Raising a lower bound with dressed operators: one C–C σ and one π bond and two C–C π bonds of the molecule C#CC=CC with its C3–C4 bond stretched to 2.90 Å

The molecule C₅H₆ (SMILES C#CC=CC, with its heavy atoms numbered from the left), with its C3–C4 bond stretched from 1.33 to 2.90 Å. Its heavy atoms lie in the xy plane. Bond lengths in Å: C1–C2 1.20. We keep 8 electrons in 8 localized RHF/6-31G* orbitals, and freeze the other 28. Filled in the mean field: 1 = σ(C3–C4), 2 = π(C1–C2), 3 = πz(C1–C2), 4 = πz(C3–C4). Empty: 5 = πz*(C3–C4), 6 = σ*(C3–C4), 7 = π*(C1–C2), 8 = πz*(C1–C2).

Let a_p and b_p remove an up and a down electron from orbital p, and E_pq = a_p†a_q + b_p†b_q. Then H = Σ h_pq E_pq + ½ Σ (pq|rs) (E_pq E_rs − δ_qr E_ps) is defined by these rounded integrals, with h_pq = h_qp and (pq|rs) = (qp|rs) = (rs|pq). Any others are set to zero. That can drop small repulsion integrals. With that and the rounding, this H is only a model of the active space. Energies are in millihartree.
h11 = −2196, h22 = −2469, h33 = −2470, h44 = −1978, h55 = −1960, h66 = −2009, h77 = −2139, h88 = −2106, h12 = 114, h16 = −207, h17 = −38, h26 = −41, h27 = 151, h34 = −153, h35 = 85, h38 = 133, h45 = −245, h48 = 100, h58 = −51, h67 = 10
(11|11) = 417, (11|22) = 197, (11|33) = 199, (11|44) = 328, (11|55) = 346, (11|66) = 413, (11|77) = 207, (11|88) = 209, (22|22) = 466, (22|33) = 421, (22|44) = 199, (22|55) = 205, (22|66) = 194, (22|77) = 476, (22|88) = 429, (33|33) = 450, (33|44) = 208, (33|55) = 215, (33|66) = 194, (33|77) = 435, (33|88) = 455, (44|44) = 329, (44|55) = 349, (44|66) = 345, (44|77) = 207, (44|88) = 217, (55|55) = 378, (55|66) = 372, (55|77) = 214, (55|88) = 226, (66|66) = 455, (66|77) = 201, (66|88) = 205, (77|77) = 514, (77|88) = 460, (88|88) = 484
(12|12) = 10, (14|14) = 22, (15|15) = 19, (16|16) = 160, (17|17) = 12, (23|23) = 18, (26|26) = 18, (27|27) = 129, (28|28) = 13, (34|34) = 23, (35|35) = 31, (37|37) = 13, (38|38) = 119, (45|45) = 162, (46|46) = 16, (48|48) = 30, (56|56) = 21, (58|58) = 29, (67|67) = 12, (78|78) = 19
(11|16) = 31, (11|17) = −34, (11|26) = −36, (11|27) = −37, (11|34) = 17, (11|35) = 38, (11|38) = −33, (11|45) = 20, (11|48) = 39, (11|58) = 19, (11|67) = −24, (22|12) = −20, (22|16) = 41, (22|17) = 34, (22|26) = 51, (22|34) = 12, (22|35) = −61, (22|45) = 51, (22|48) = −58, (22|58) = 21, (33|12) = −19, (33|16) = 43, (33|17) = 28, (33|26) = 43, (33|34) = 14, (33|35) = −67, (33|45) = 55, (33|48) = −63, (33|58) = 23, (44|17) = −18, (44|26) = −26, (44|27) = −33, (44|34) = 13, (44|35) = 37, (44|38) = −33, (44|48) = 36, (44|58) = 10, (44|67) = −13, (55|17) = −21, (55|26) = −29, (55|27) = −35, (55|34) = 14, (55|35) = 41, (55|38) = −34, (55|48) = 42, (55|58) = 14, (55|67) = −16, (66|16) = −24, (66|17) = −33, (66|26) = −45, (66|27) = −32, (66|35) = 44, (66|38) = −31, (66|45) = −27, (66|48) = 47, (66|67) = −16, (77|12) = −24, (77|16) = 53, (77|17) = 37, (77|26) = 52, (77|34) = 17, (77|35) = −63, (77|45) = 62, (77|48) = −64, (77|58) = 27, (88|12) = −20, (88|16) = 47, (88|17) = 30, (88|26) = 42, (88|34) = 15, (88|35) = −66, (88|45) = 58, (88|48) = −67, (88|58) = 26
(12|16) = −30, (12|27) = 18, (12|34) = −11, (12|38) = 13, (12|45) = −27, (12|58) = −13, (14|56) = 20, (15|46) = 17, (16|26) = 15, (16|27) = −11, (16|34) = 37, (16|45) = 130, (16|48) = −11, (16|58) = 46, (16|67) = −28, (17|26) = 11, (17|35) = −13, (17|48) = −14, (23|78) = 17, (26|27) = 10, (26|35) = −20, (26|45) = 15, (26|48) = −19, (27|34) = −30, (27|38) = 98, (27|45) = −11, (27|58) = −31, (27|67) = 26, (28|37) = 13, (34|38) = −32, (34|45) = 46, (34|58) = 23, (34|67) = −11, (35|45) = −10, (35|48) = 28, (38|58) = −33, (38|67) = 20, (45|48) = −16, (45|58) = 54, (45|67) = −22, (58|67) = −14

E₀ is the lowest energy of this finite-basis H for 8 electrons with total spin 0. ⟨H⟩ is linear in the moments γ_pq = ⟨E_pq⟩ and Γ(pq|rs) = ⟨E_pq E_rs⟩ − δ_qr γ_ps, the spin-free one- and two-electron reduced density matrices (RDMs). As H is real, we can take the state to be real, with γ_pq = γ_qp and Γ(pq|rs) = Γ(rs|pq) = Γ(qp|sr). Minimizing ⟨H⟩ over all values of the moments that meet a chosen set of necessary conditions is a semidefinite program, and gives a lower bound (the variational 2-RDM method, or bootstrap).

Our operators are the excitations E_pq, the triplet excitations M_pq = √6 b_p†a_q, the singlet pairs S_pq = b_q a_p + b_p a_q, the triplet pairs T_pq = √6 a_q a_p, the hole pairs S† and T†, and c_p = √2 a_p and c†. The square roots only clear fractions. Averaging a state over all directions of its spin leaves γ and Γ unchanged, so we always do so, for trial states too. Then γ and Γ determine the averages of our operators' products. Normal ordering gives
⟨S_pq†S_rs⟩ = Γ(pr|qs) + Γ(ps|qr)
⟨T_pq†T_rs⟩ = Γ(pr|qs) − Γ(ps|qr)
For holes, add 2δ_pq w_rs + 2δ_rs w_pq − δ_ps w_rq − δ_rq w_ps to each Γ(pq|rs), where w = δ − γ.

The N-representability conditions that we impose are:
- Sum rules, two for the number of electrons and one for the total spin: Σ γ_pp = 8, Σ_r Γ(pq|rr) = 7γ_pq and Σ_r Γ(pr|rq) = −2γ_pq.
- Box bounds: 0 ≤ γ_pp ≤ 2, 0 ≤ Γ(pp|qq) ≤ 4, and any other γ is within ±1 and Γ within ±2.
- ⟨A†A⟩ ≥ 0 for each single operator A above.
- The square O†O has ⟨O†O⟩ ≥ 0 for every real combination O of the operators in a chosen basis, so that their moment matrix ⟨A†B⟩ is positive semidefinite. It has a block for each type of operator, and the constant 1 counts as type E. Complete blocks give the P (S, T), Q (S†, T†) and G (E, M) conditions.

This H is small enough to diagonalize, so we do that first. To make a trial state, we take the main kets of the exact lowest state, and optimize and round their amplitudes. This trial state, which we don't normalize, gives an upper bound. In its kets, pq creates the singlet pair a_p†b_q† + a_q†b_p†, and pp creates a_p†b_p†.
ψ = 100|11 22 33 44⟩ − 55|11 22 33 55⟩ − 29|22 33 44 66⟩ + 22|22 33 55 66⟩ + 17|14 22 33 56⟩ + 12|11 22 33 58⟩ − 12|11 22 44 88⟩ − 12|11 33 44 77⟩ + 10|11 22 34 58⟩ − 9|11 22 34 55⟩ + 7|11 33 55 77⟩ + 6|11 22 55 88⟩ + 5|11 22 38 45⟩ − 5|11 27 38 44⟩ + 4|12 33 44 66⟩ − 4|22 33 58 66⟩ − 3|11 22 33 88⟩ + 3|11 27 38 55⟩ + 3|11 44 77 88⟩ − 3|12 33 55 66⟩ − 3|14 22 33 68⟩ − 3|16 22 33 44⟩ + 3|16 22 33 45⟩ + 3|22 34 55 66⟩ − 3|22 34 58 66⟩ + 3|22 44 66 88⟩ + 3|33 44 66 77⟩ − 3|33 55 66 77⟩ − 2|11 22 33 66⟩ − 2|11 22 34 88⟩ − 2|11 22 35 44⟩ − 2|11 22 44 55⟩ + 2|11 22 44 58⟩ + 2|11 23 44 78⟩ + 2|11 24 33 56⟩ + 2|11 26 33 48⟩ − 2|11 33 44 67⟩ − 2|11 55 77 88⟩ − 2|14 22 56 88⟩ − 2|14 33 56 77⟩ + 2|15 22 36 44⟩ − 2|17 26 33 44⟩ − 2|18 22 36 44⟩ − 2|22 55 66 88⟩ + 2|27 38 44 66⟩ − |11 23 55 78⟩ − |11 25 33 47⟩ + |11 26 33 45⟩ − |11 26 33 58⟩ + |11 26 35 44⟩ − |11 27 33 44⟩ − |11 27 33 58⟩ − |11 27 34 55⟩ + |11 27 35 88⟩ − |11 33 44 66⟩ + |11 33 55 67⟩ − |11 33 58 77⟩ + |11 34 55 77⟩ − |11 34 58 77⟩ + |12 33 58 66⟩ − |13 22 46 55⟩ − |14 27 38 56⟩ − |15 22 33 47⟩ − |16 22 33 48⟩ − |16 22 38 44⟩ + |17 22 35 44⟩ + |17 26 33 55⟩ − |22 33 44 67⟩ + |22 33 55 67⟩ − |22 38 45 66⟩ − |27 38 55 66⟩
Its energy is U ≈ −10751.055, and its correlation energy, counted from its first ket, is 249. The orbitals hold 1.76, 1.95, 1.92, 1.43, 0.56, 0.25, 0.05 and 0.09 electrons, each rounded separately. By the gap we mean U minus the lower bound, and by a gain or loss a rise or fall of the lower bound. We also solve with complete blocks beforehand, and use that bound and E₀ to judge our progress and decide when to stop.

We start with these operators in the basis:
Complete blocks: E, M, T†
The bound is then −10805.6.

The solver's cost grows with the size of the moment matrix, so here we add dressed operators: fixed combinations of up to 8 terms, each of which takes only one row. To find candidates, we take the matrix that each block would have if it were complete, as 1 − θ times its value at the minimizer plus θ times its value in ψ. We search it for small submatrices with a negative eigenvalue, and round the lowest eigenvectors of the most promising. There are three ways to use each: imposing only its own square, adding it to the basis as one operator, so that it can mix with the others in its block, and adding each of its terms separately. Each way includes the one before. At each step we try each candidate as one operator, and keep the one that gains most. Afterwards we compare the three ways for the winner and a random sample of the others. Choices are made before rounding, and ties or very near ties are broken arbitrarily. Gains, losses and computed bounds follow from the rounded gaps, so a very small gain or loss shows as zero. Moments, matrix entries, weights and other diagnostics are each rounded from unrounded values, so they can disagree in the last digits, or show as zero when small. Numbers are computed in floating point unless they are called proved. Proved bounds are rounded outwards, and the windows between them come from the printed numbers, as do percentages. By the minimizer we mean the optimal moments, taken near their analytic centre if they aren't unique.

The dual solution is a certificate: it writes ⟨H⟩ as the bound plus nonnegative terms, such as weighted squares. A term's slack is its value in ψ, so the slacks add up to the gap and show where the bound, or ψ, falls short. In a tight certificate, an operator's square can therefore have a large weight only if the operator nearly annihilates ψ. A certificate's split into squares isn't unique, so squares that we quote in different places can come from different splits. If a square averages to −v at the minimizer, forcing it up to zero should raise the bound by about kv²/2, where k is its stiffness. A new operator often gains more than that, since it allows other squares too. One extra solve gives the stiffness of every square: 1/k = gᵀ(∇²Φ)⁻¹g, where g is the gradient of that average with respect to the independent moments, and Φ = −μ Σ log det is the interior-point solver's barrier, summed over the blocks and scalar inequalities, at the central path's point with μ = gap/200.

Step 1. The gap is 54.5. We try 14 candidates, and show 5.
Slack in each block or other part of the certificate, leaving out any that rounds to zero: E 36, M 18, T† 1.
The off-diagonal moments that lower the minimizer's energy most, relative to ψ, are Γ(16|45) = −0.24 (−0.17 in ψ; coefficient 260 in ⟨H⟩, counting every term with this moment), Γ(16|61) = −0.17 (−0.05 in ψ; coefficient 160 in ⟨H⟩), γ45 = 0.029 (0.001 in ψ; coefficient −490 in ⟨H⟩) and γ34 = 0.15 (0.10 in ψ; coefficient −306 in ⟨H⟩).
The minimizer has Γ(15|15) = −0.22 (−0.01 in ψ; coefficient 19 in ⟨H⟩), Γ(11|11) = 1.62 (1.69 in ψ), γ66 = 0.43 (0.25 in ψ), γ11 = 1.738, γ55 = 0.54, Γ(16|16) = −0.57, Γ(55|55) = 0.33, Γ(56|56) = −0.07 and Γ(66|66) = 0.21. For O = S11† + 0.4 S66† + 0.2 S55†,
⟨O†O⟩ = [4 − 4γ11 + 2Γ(11|11)] + 0.16[4 − 4γ66 + 2Γ(66|66)] + 0.04[4 − 4γ55 + 2Γ(55|55)] + 1.6Γ(16|16) + 0.8Γ(15|15) + 0.32Γ(56|56) = 0.29 + 0.43 + 0.10 − 0.91 − 0.18 − 0.02 = −0.29, against 0.14 in ψ.
θ | O | ⟨O†O⟩ | in ψ | k | kv²/2 | gain from its square | as one operator | as separate terms
0 | S55 + S66 + 0.7 S44 + 0.4 S11 | −1.7 | 0.15 | 1.5 | 2.2 | 1.8 | 1.8 | 1.8
0 | S11† + 0.7 S44† + 0.5 S55† + 0.5 S66† + 0.4 S33† + 0.2 S77† | −1.5 | 0.36 | 2.2 | 2.5 | 2.2 | 2.2 | 3.5
0 | S11† + 0.7 S44† + 0.5 S55† + 0.5 S66† | −1.2 | 0.20 | 3.3 | 2.4 | 2.1 | 2.1 | 2.9
0 | S11† + 0.4 S66† | −0.20 | 0.036 | 62 | 1.2 | 1.5 | 1.5 | 1.5
0 | S11† + 0.4 S66† + 0.2 S55† | −0.29 | 0.14 | 37 | 1.6 | 1.6 | 1.6 | 2.2
We keep S11† + 0.7 S44† + 0.5 S55† + 0.5 S66† + 0.4 S33† + 0.2 S77†. To see why S11† and S66† go together, note that S11†|22 33 44 66⟩ = S66†|11 22 33 44⟩. These kets have amplitudes −29 and 100 in ψ, so they cancel in S11† + 0.29 S66†. Its square averages to 0.012 in ψ, against 0.34 for S11† alone.

Step 2. The gap is 52.3. We try 15 candidates, and show 6.
The minimizer has Γ(46|46) = −0.16 (−0.02 in ψ; coefficient 16 in ⟨H⟩), Γ(55|55) = 0.36 (0.45 in ψ), Γ(56|56) = −0.03 (0.01 in ψ; coefficient 21 in ⟨H⟩), Γ(11|11) = 1.65, Γ(14|14) = 0.10, Γ(15|15) = −0.11, Γ(16|16) = −0.57, Γ(44|44) = 1.24, Γ(45|45) = −0.70 and Γ(66|66) = 0.21. For O = S55 + 0.9 S66 + 0.6 S44 + 0.3 S11,
⟨O†O⟩ = 2Γ(55|55) + 1.62Γ(66|66) + 0.72Γ(44|44) + 0.18Γ(11|11) + 3.6Γ(56|56) + 2.4Γ(45|45) + 1.2Γ(15|15) + 2.16Γ(46|46) + 1.08Γ(16|16) + 0.72Γ(14|14) = 2.25 (diagonal) − 2.81 (cross terms) = −0.56, against 0.079 in ψ.
θ | O | ⟨O†O⟩ | in ψ | k | kv²/2 | gain from its square | as one operator | as separate terms
0 | S55 + 0.9 S66 + 0.6 S44 + 0.3 S11 | −0.56 | 0.079 | 2.6 | 0.4 | 0.4 | 0.4 | 0.5
0.7 | S55 + 0.9 S66 + 0.6 S44 − 0.4 S45 + 0.3 S11 − 0.2 S34 + 0.1 S12 | −0.80 | 0.031 | 2.4 | 0.8 | 0.8 | 0.8 | 1.1
0 | S55 + 0.8 S66 + 0.6 S44 + 0.3 S11 − 0.2 S34 | −0.61 | 0.041 | 3.0 | 0.6 | 0.6 | 0.6 | 0.6
0 | S33† − 0.9 S11† + 0.7 S45† − 0.4 S66† − 0.3 S48† + 0.2 S88† | −0.77 | 0.11 | 3.0 | 0.9 | 0.9 | 1.1 | 2.3
0 | S11† − 0.6 S33† + 0.4 S66† | −0.27 | 0.056 | 10 | 0.4 | 0.4 | 0.6 | 1.1
0.7 | S11† − 0.8 S33† + 0.3 S66† − 0.1 S88† | −0.30 | 0.015 | 7.1 | 0.3 | 0.4 | 0.5 | 1.4
We keep S33† − 0.9 S11† + 0.7 S45† − 0.4 S66† − 0.3 S48† + 0.2 S88†. Note that S33†|11 22 44 88⟩ = S88†|11 22 33 44⟩. These kets have amplitudes −12 and 100 in ψ, so they cancel in S33† + 0.12 S88†. Its square averages to 0.0053 in ψ, against 0.055 for S33† alone.

Step 3. The gap is 51.2. We try 15 candidates, and show 6.
Terms with most slack, taking at most one from each block: the square of E11 + 0.83 E55 + 0.82 E66 − 3.67 + … with weight 83 has 9; the square of M11 + 0.93 M55 + 0.9 M44 + 0.85 M66 + … with weight 7.0 has 2.9.
The minimizer has Γ(26|26) = −0.16 (−0.01 in ψ; coefficient 18 in ⟨H⟩) and γ66 = 0.38 (0.25 in ψ). For A = S11†, B = S22†, C = S66† and D = S77†,
⟨A†A⟩ = 4 − 4γ11 + 2Γ(11|11) = 0.39
⟨A†B⟩ = 2Γ(12|12) = 0.07, ⟨B†B⟩ = 4 − 4γ22 + 2Γ(22|22) = 0.12
⟨A†C⟩ = 2Γ(16|16) = −1.14, ⟨B†C⟩ = 2Γ(26|26) = −0.32, ⟨C†C⟩ = 4 − 4γ66 + 2Γ(66|66) = 2.89
⟨A†D⟩ = 2Γ(17|17) = −0.32, ⟨B†D⟩ = 2Γ(27|27) = −0.62, ⟨C†D⟩ = 2Γ(67|67) = −0.05, ⟨D†D⟩ = 4 − 4γ77 + 2Γ(77|77) = 3.80
So O = A + 0.8B + 0.5C + 0.2D has ⟨O†O⟩ = −0.28, against 0.17 in ψ.
θ | O | ⟨O†O⟩ | in ψ | k | kv²/2 | gain from its square | as one operator | as separate terms
0.7 | S55 + 0.9 S66 + 0.6 S44 − 0.4 S45 + 0.3 S11 − 0.2 S34 + 0.1 S12 | −0.66 | 0.031 | 2.4 | 0.5 | 0.5 | 0.5 | 0.7
0 | S55 + 0.9 S66 + 0.6 S44 + 0.5 S88 + 0.3 S11 − 0.2 S34 + 0.1 S22 | −0.70 | 0.090 | 1.8 | 0.4 | 0.4 | 0.4 | 0.5
0.7 | S55 + 0.8 S66 + 0.6 S44 + 0.2 S11 − 0.2 S34 | −0.47 | 0.041 | 2.9 | 0.3 | 0.3 | 0.3 | 0.4
0 | S11† + 0.8 S22† + 0.5 S66† + 0.2 S77† | −0.28 | 0.17 | 5.3 | 0.2 | 0.2 | 0.4 | 1.2
0.7 | S11† + S22† + 0.7 S16† + 0.5 S33† + 0.3 S66† + 0.2 S77† + 0.1 S88† | −0.55 | 0.061 | 3.3 | 0.5 | 0.7 | 0.8 | 2.4
0.7 | S22† + 0.9 S11† + 0.8 S16† + 0.3 S66† + 0.2 S77† | −0.44 | 0.056 | 4.8 | 0.5 | 0.7 | 0.8 | 2.0
We keep S22† + 0.9 S11† + 0.8 S16† + 0.3 S66† + 0.2 S77†. Note that S22†|11 33 44 77⟩ = S77†|11 22 33 44⟩. These kets have amplitudes −12 and 100 in ψ, so they cancel in S22† + 0.12 S77†. Its square averages to 0.0052 in ψ, against 0.060 for S22† alone.

Step 4. The gap is 50.4. We try 14 candidates, and show 5.
The minimizer has Γ(48|58) = −0.080 (0.00 in ψ; coefficient 0 in ⟨H⟩), Γ(44|55) = 0.12, Γ(45|54) = −0.08 and Γ(88|88) = 0.06. For O = S45 + 0.8 S88,
⟨O†O⟩ = [Γ(44|55) + Γ(45|54)] + 1.28Γ(88|88) + 3.2Γ(48|58) = 0.040 + 0.077 − 0.256 = −0.139, against 0.065 in ψ.
θ | O | ⟨O†O⟩ | in ψ | k | kv²/2 | gain from its square | as one operator | as separate terms
0 | S45 + 0.8 S88 | −0.14 | 0.065 | 19 | 0.2 | 0.2 | 0.2 | 0.2
0 | S55 + 0.9 S66 + 0.6 S44 + 0.3 S11 + 0.3 S88 − 0.2 S34 | −0.72 | 0.044 | 2.2 | 0.6 | 0.6 | 0.6 | 0.7
0.7 | S55 + 0.9 S66 + 0.6 S44 + 0.3 S11 − 0.2 S34 + 0.1 S12 | −0.67 | 0.028 | 2.5 | 0.6 | 0.6 | 0.6 | 0.7
0.7 | S66 + 0.9 S55 + 0.5 S44 + 0.3 S11 | −0.50 | 0.071 | 2.7 | 0.3 | 0.4 | 0.4 | 0.5
0 | S11† − 0.5 S22† + 0.4 S66† + 0.1 S55† | −0.14 | 0.079 | 29 | 0.3 | 0.5 | 0.9 | 1.2
We keep S11† − 0.5 S22† + 0.4 S66† + 0.1 S55†. Since S22† puts an electron into the nearly full π(C1–C2), it nearly annihilates ψ, and its square averages to only 0.060 there.

Step 5. The gap is 49.5. We try 14 candidates, and show 5.
The minimizer has Γ(48|58) = −0.079 (0.00 in ψ; coefficient 0 in ⟨H⟩), Γ(44|55) = 0.13, Γ(45|54) = −0.07 and Γ(88|88) = 0.06. For O = S45 + 0.8 S88,
⟨O†O⟩ = [Γ(44|55) + Γ(45|54)] + 1.28Γ(88|88) + 3.2Γ(48|58) = 0.060 + 0.077 − 0.253 = −0.116, against 0.065 in ψ.
θ | O | ⟨O†O⟩ | in ψ | k | kv²/2 | gain from its square | as one operator | as separate terms
0 | S45 + 0.8 S88 | −0.12 | 0.065 | 20 | 0.1 | 0.1 | 0.1 | 0.1
0 | S55 + 0.9 S66 + 0.6 S44 + 0.3 S11 − 0.3 S16 − 0.3 S45 − 0.2 S34 | −0.74 | 0.042 | 2.4 | 0.7 | 0.7 | 0.7 | 1.2
0 | S14† − 0.4 S23† + 0.4 S56† + 0.2 S15† − 0.1 S68† − 0.1 S78† | −0.13 | 0.043 | 33 | 0.3 | 0.4 | 0.4 | 0.5
0.7 | S14† + 0.4 S13† + 0.3 S56† − 0.05 S68† | −0.092 | 0.022 | 73 | 0.3 | 0.4 | 0.4 | 0.4
0.7 | T27 + 0.2 T38 − 0.08 T26 + 0.04 T35 | −0.020 | 0.0073 | 330 | 0.1 | 0.2 | 0.2 | 0.4
We keep S55 + 0.9 S66 + 0.6 S44 + 0.3 S11 − 0.3 S16 − 0.3 S45 − 0.2 S34. Note that S66|22 33 44 66⟩ = S11|11 22 33 44⟩. These kets have amplitudes −29 and 100 in ψ, so they cancel in S66 + 0.29 S11. Its square averages to 0.026 in ψ, against 0.35 for S66 alone.

Step 6. The gap is 48.8. We try 15 candidates, and show 5.
The minimizer has Γ(11|44) = 2.40 (2.58 in ψ) and Γ(16|45) = −0.28 (−0.17 in ψ; coefficient 260 in ⟨H⟩). For A = S14† and B = S56†,
⟨A†A⟩ = 2 − γ11 − γ44 + Γ(11|44) + Γ(14|41) = 0.132
⟨A†B⟩ = Γ(15|46) + Γ(16|45) = −0.52, ⟨B†B⟩ = 2 − γ55 − γ66 + Γ(55|66) + Γ(56|65) = 1.34
So O = A + 0.4B has ⟨O†O⟩ = −0.070, against 0.035 in ψ.
θ | O | ⟨O†O⟩ | in ψ | k | kv²/2 | gain from its square | as one operator | as separate terms
0 | S45 + 0.6 S88 + 0.4 S16 − 0.4 S77 + 0.3 S58 − 0.3 S67 − 0.2 S35 | −0.36 | 0.052 | 10 | 0.6 | 0.6 | 0.6 | 1.0
0.7 | S45 + 0.9 S88 + 0.3 S16 + 0.3 S58 − 0.2 S35 − 0.2 S77 + 0.1 S33 | −0.38 | 0.026 | 11 | 0.8 | 0.7 | 0.8 | 1.3
0 | S14† + 0.4 S56† | −0.070 | 0.035 | 76 | 0.2 | 0.3 | 0.3 | 0.3
0.7 | S16† − 0.8 S33† + 0.5 S45† − 0.1 S88† | −0.16 | 0.031 | 13 | 0.2 | 0.1 | 0.3 | 0.8
0 | T27 − 0.2 T26 | −0.018 | 0.023 | 350 | 0.1 | 0.2 | 0.2 | 0.3
We keep S45 + 0.9 S88 + 0.3 S16 + 0.3 S58 − 0.2 S35 − 0.2 S77 + 0.1 S33. Note that S88|11 22 44 88⟩ = S33|11 22 33 44⟩. These kets have amplitudes −12 and 100 in ψ, so they cancel in S88 + 0.12 S33. Its square averages to 0.0080 in ψ, against 0.057 for S88 alone.

Step 7. The gap is 48.0. We try 13 candidates, and show 5.
The minimizer has Γ(48|48) = −0.149 (−0.04 in ψ; coefficient 30 in ⟨H⟩), Γ(33|33) = 1.82, Γ(34|34) = 0.04, Γ(35|35) = −0.08, Γ(38|38) = −0.29, Γ(44|44) = 1.32, Γ(45|45) = −0.737, Γ(55|55) = 0.41, Γ(58|58) = 0.035 and Γ(88|88) = 0.056. For O = S88 + 0.8 S55 + 0.6 S44 + 0.2 S33,
⟨O†O⟩ = 2Γ(88|88) + 1.28Γ(55|55) + 0.72Γ(44|44) + 0.08Γ(33|33) + 3.2Γ(58|58) + 2.4Γ(48|48) + 0.8Γ(38|38) + 1.92Γ(45|45) + 0.64Γ(35|35) + 0.48Γ(34|34) = 1.733 (diagonal) − 1.925 (cross terms) = −0.192, against 0.13 in ψ.
θ | O | ⟨O†O⟩ | in ψ | k | kv²/2 | gain from its square | as one operator | as separate terms
0 | S88 + 0.8 S55 + 0.6 S44 + 0.2 S33 | −0.19 | 0.13 | 7.0 | 0.1 | 0.2 | 0.4 | 0.5
0.7 | S88 + 0.9 S55 + 0.6 S44 − 0.4 S16 + 0.4 S67 + 0.2 S33 − 0.2 S34 | −0.39 | 0.052 | 5.6 | 0.4 | 0.6 | 0.8 | 0.9
0 | S14† + 0.4 S56† | −0.067 | 0.035 | 78 | 0.2 | 0.3 | 0.3 | 0.3
0 | T27 − 0.2 T26 | −0.018 | 0.023 | 360 | 0.1 | 0.2 | 0.2 | 0.3
0 | T38 + 0.9 T27 + 0.2 T35 + 0.2 T45 − 0.1 T26 | −0.056 | 0.045 | 97 | 0.2 | 0.5 | 0.5 | 0.7
We keep S88 + 0.9 S55 + 0.6 S44 − 0.4 S16 + 0.4 S67 + 0.2 S33 − 0.2 S34. Since S67 takes an electron from the nearly empty π*(C1–C2), it nearly annihilates ψ, and its square averages to only 0.0069 there.

Step 8. The gap is 47.2. We try 15 candidates, and show 5.
The minimizer has Γ(23|78) = −0.027 (0.000 in ψ; coefficient 34 in ⟨H⟩). For A = T27, B = T38, C = T35 and D = T26,
⟨A†A⟩ = Γ(22|77) − Γ(27|72) = 0
⟨A†B⟩ = Γ(23|78) − Γ(28|73) = −0.013, ⟨B†B⟩ = Γ(33|88) − Γ(38|83) = 0.094
⟨A†C⟩ = Γ(23|75) − Γ(25|73) = −0.004, ⟨B†C⟩ = Γ(33|58) − Γ(35|83) = −0.39, ⟨C†C⟩ = Γ(33|55) − Γ(35|53) = 1.41
⟨A†D⟩ = Γ(22|67) − Γ(26|72) = 0.12, ⟨B†D⟩ = Γ(23|68) − Γ(28|63) = 0.00, ⟨C†D⟩ = Γ(23|65) − Γ(25|63) = −0.01, ⟨D†D⟩ = Γ(22|66) − Γ(26|62) = 0.79
So O = A + 0.8B + 0.2C − 0.1D has ⟨O†O⟩ = −0.046, against 0.030 in ψ.
θ | O | ⟨O†O⟩ | in ψ | k | kv²/2 | gain from its square | as one operator | as separate terms
0 | S77 + 0.8 S45 + 0.1 S22 | −0.13 | 0.023 | 12 | 0.1 | 0.1 | 0.3 | 0.4
0 | S14† + 0.4 S56† + 0.2 S15† − 0.1 S68† − 0.1 S78† | −0.10 | 0.055 | 69 | 0.3 | 0.5 | 0.5 | 0.6
0 | S16† + 0.9 S22† + 0.1 S77† | −0.071 | 0.023 | 42 | 0.1 | 0.2 | 0.2 | 0.4
0 | T27 + 0.8 T38 + 0.2 T35 − 0.1 T26 | −0.046 | 0.030 | 140 | 0.1 | 0.4 | 0.4 | 0.5
0.7 | T27 + 0.18 T38 − 0.08 T26 + 0.04 T35 | −0.019 | 0.0070 | 360 | 0.1 | 0.3 | 0.3 | 0.5
We keep S14† + 0.4 S56† + 0.2 S15† − 0.1 S68† − 0.1 S78†.

Step 9. The gap is 46.7. We try 15 candidates, and show 5.
The minimizer has Γ(22|67) = 0.08 (0.02 in ψ; coefficient 0 in ⟨H⟩), Γ(27|72) = 0.019 (0.012 in ψ; coefficient 129 in ⟨H⟩), Γ(26|72) = −0.042 (−0.011 in ψ; coefficient 20 in ⟨H⟩), Γ(22|66) = 0.55, Γ(22|77) = 0.019 and Γ(26|62) = −0.24. For O = T27 − 0.1 T26,
⟨O†O⟩ = [Γ(22|77) − Γ(27|72)] + 0.01[Γ(22|66) − Γ(26|62)] − 0.2[Γ(22|67) − Γ(26|72)] = 0.0000 + 0.0079 − 0.0244 = −0.0165, against 0.0072 in ψ.
θ | O | ⟨O†O⟩ | in ψ | k | kv²/2 | gain from its square | as one operator | as separate terms
0 | S77 − 0.8 S55 − 0.5 S44 + 0.2 S22 | −0.22 | 0.072 | 4.3 | 0.1 | 0.1 | 0.4 | 0.6
0 | S44† + 0.9 S11† − 0.6 S22† + 0.6 S55† + 0.3 S66† − 0.2 S58† − 0.1 S77† | −0.30 | 0.033 | 4.9 | 0.2 | 0.3 | 0.4 | 0.9
0.7 | S11† + 0.9 S44† − 0.7 S22† + 0.5 S12† + 0.5 S55† + 0.3 S66† − 0.2 S58† − 0.1 S77† | −0.35 | 0.031 | 3.9 | 0.2 | 0.3 | 0.5 | 1.0
0 | T27 − 0.1 T26 | −0.017 | 0.0072 | 380 | 0.1 | 0.3 | 0.3 | 0.3
0.7 | T27 + 0.17 T38 − 0.08 T26 + 0.04 T35 | −0.019 | 0.0068 | 360 | 0.1 | 0.3 | 0.3 | 0.5
We keep S11† + 0.9 S44† − 0.7 S22† + 0.5 S12† + 0.5 S55† + 0.3 S66† − 0.2 S58† − 0.1 S77†.

Step 10. The gap is 46.2. We try 16 candidates, and show 5.
The minimizer has Γ(14|65) = −0.08 (−0.01 in ψ; coefficient 40 in ⟨H⟩) and γ66 = 0.34 (0.25 in ψ). For A = S16† and B = S45†,
⟨A†A⟩ = 2 − γ11 − γ66 + Γ(11|66) + Γ(16|61) = 0.019
⟨A†B⟩ = Γ(14|65) + Γ(15|64) = −0.086, ⟨B†B⟩ = 2 − γ44 − γ55 + Γ(44|55) + Γ(45|54) = 0.09
So O = A + 0.7B has ⟨O†O⟩ = −0.057, against 0.036 in ψ.
θ | O | ⟨O†O⟩ | in ψ | k | kv²/2 | gain from its square | as one operator | as separate terms
0 | S77 − 0.7 S55 + 0.5 S45 − 0.4 S44 + 0.1 S22 | −0.26 | 0.043 | 5.2 | 0.2 | 0.2 | 0.2 | 0.8
0 | S77 − 0.9 S55 + 0.7 S45 − 0.6 S44 | −0.30 | 0.15 | 2.6 | 0.1 | 0.1 | 0.2 | 0.3
0.7 | S77 − 0.8 S55 − 0.5 S44 + 0.2 S34 + 0.1 S22 | −0.24 | 0.026 | 4.4 | 0.1 | 0.1 | 0.5 | 1.0
0 | S16† + 0.7 S45† | −0.057 | 0.036 | 80 | 0.1 | 0.2 | 0.2 | 0.3
0.7 | T27 + 0.2 T38 − 0.08 T26 + 0.04 T35 | −0.020 | 0.0073 | 370 | 0.1 | 0.3 | 0.3 | 0.5
We keep S77 − 0.8 S55 − 0.5 S44 + 0.2 S34 + 0.1 S22.

Step 11. The gap is 45.7. We try 13 candidates, and show 6.
The minimizer has Γ(14|65) = −0.08 (−0.01 in ψ; coefficient 40 in ⟨H⟩) and γ66 = 0.34 (0.25 in ψ). For A = S16†, B = S45† and C = S33†,
⟨A†A⟩ = 2 − γ11 − γ66 + Γ(11|66) + Γ(16|61) = 0.019
⟨A†B⟩ = Γ(14|65) + Γ(15|64) = −0.085, ⟨B†B⟩ = 2 − γ44 − γ55 + Γ(44|55) + Γ(45|54) = 0.08
⟨A†C⟩ = 2Γ(13|63) = 0.06, ⟨B†C⟩ = 2Γ(34|35) = 0.00, ⟨C†C⟩ = 4 − 4γ33 + 2Γ(33|33) = 0.12
So O = A + 0.6B − 0.3C has ⟨O†O⟩ = −0.079, against 0.036 in ψ.
θ | O | ⟨O†O⟩ | in ψ | k | kv²/2 | gain from its square | as one operator | as separate terms
0 | S55 − 0.9 S67 + 0.6 S44 + 0.6 S88 + 0.3 S16 − 0.2 S34 + 0.1 S33 | −0.25 | 0.026 | 4.6 | 0.1 | 0.2 | 0.2 | 0.5
0.7 | S55 − S67 + 0.6 S44 − 0.2 S34 | −0.15 | 0.028 | 5.0 | 0.1 | 0.1 | 0.2 | 0.4
0 | S16† + 0.6 S45† − 0.3 S33† | −0.079 | 0.036 | 50 | 0.2 | 0.1 | 0.2 | 0.4
0.7 | S45† + 0.9 S16† − 0.7 S11† − 0.6 S12† − 0.3 S38† − 0.3 S48† − 0.3 S66† | −0.23 | 0.046 | 7.1 | 0.2 | 0.2 | 0.2 | 1.0
0 | T27 − 0.1 T26 | −0.017 | 0.0072 | 440 | 0.1 | 0.2 | 0.2 | 0.3
0 | T27 + T38 + 0.2 T35 + 0.2 T45 − 0.1 T26 | −0.067 | 0.045 | 91 | 0.2 | 0.6 | 0.6 | 0.7
We keep T27 + T38 + 0.2 T35 + 0.2 T45 − 0.1 T26.

With 11 dressed operators, the bound is −10796.2 and the gap is 45.1. We stop here, because the gap meets our target of 45.6. We did try 12 more candidates, which would have gained up to 0.3, but we leave them out. The operators' squares alone would leave a gap of 47.3, and their separate terms (37 operators) would leave 42.7.
For comparison, a greedy search with up to 11 plain operators, which also adds many operators at once and prunes them, picks these, with the gap after each: S11† and S66† → 53.0; S55† → 52.3; S44† → 51.6. It takes two more steps, to a gap of 48.8 with 10 operators added in all, but we undo them because they gain less per operator than this search's threshold for a last step, about 1.2% of the gap. For the dressed operators the threshold was 0.5%, so the comparison isn't on equal terms.

Completing every block, which gives all of P, Q and G, would leave a gap of 39.4. Adding the T1 and T2 conditions as well, ⟨O†O + OO†⟩ ≥ 0 for every cubic O, would leave 13.83.

The sum-of-squares certificate for the conditions that we chose, rounded to rational numbers and verified in exact arithmetic, proves E₀ ≥ −10796.2. These are some of its main squares:
weight | operator | slack
298 | E66 + 0.94 E11 + 0.86 E55 − 4.02 + … | 5.9
198 | E27 + 0.51 E38 + 0.23 E72 + 0.22 E83 + … | 4.6
139 | E38 − 0.18 E58 + 0.15 E83 + 0.21 + … | 1.9
132 | E16 + 0.68 E45 + 0.5 E54 + 0.41 E61 + … | 5.8
67 | E88 + 0.94 E33 − 0.32 E35 − 2.66 + … | 0.9
34 | E45 + 0.59 E58 + 0.51 E54 − 0.8 + … | 1.9

With the trial state, we have proved −10796.2 ≤ E₀ ≤ −10751.0, a window of 45.2, or 18% of ψ's correlation energy. Our earlier diagonalization gave E₀ ≈ −10760.9, so the lower bound is off by 35.3 and the upper by 9.9.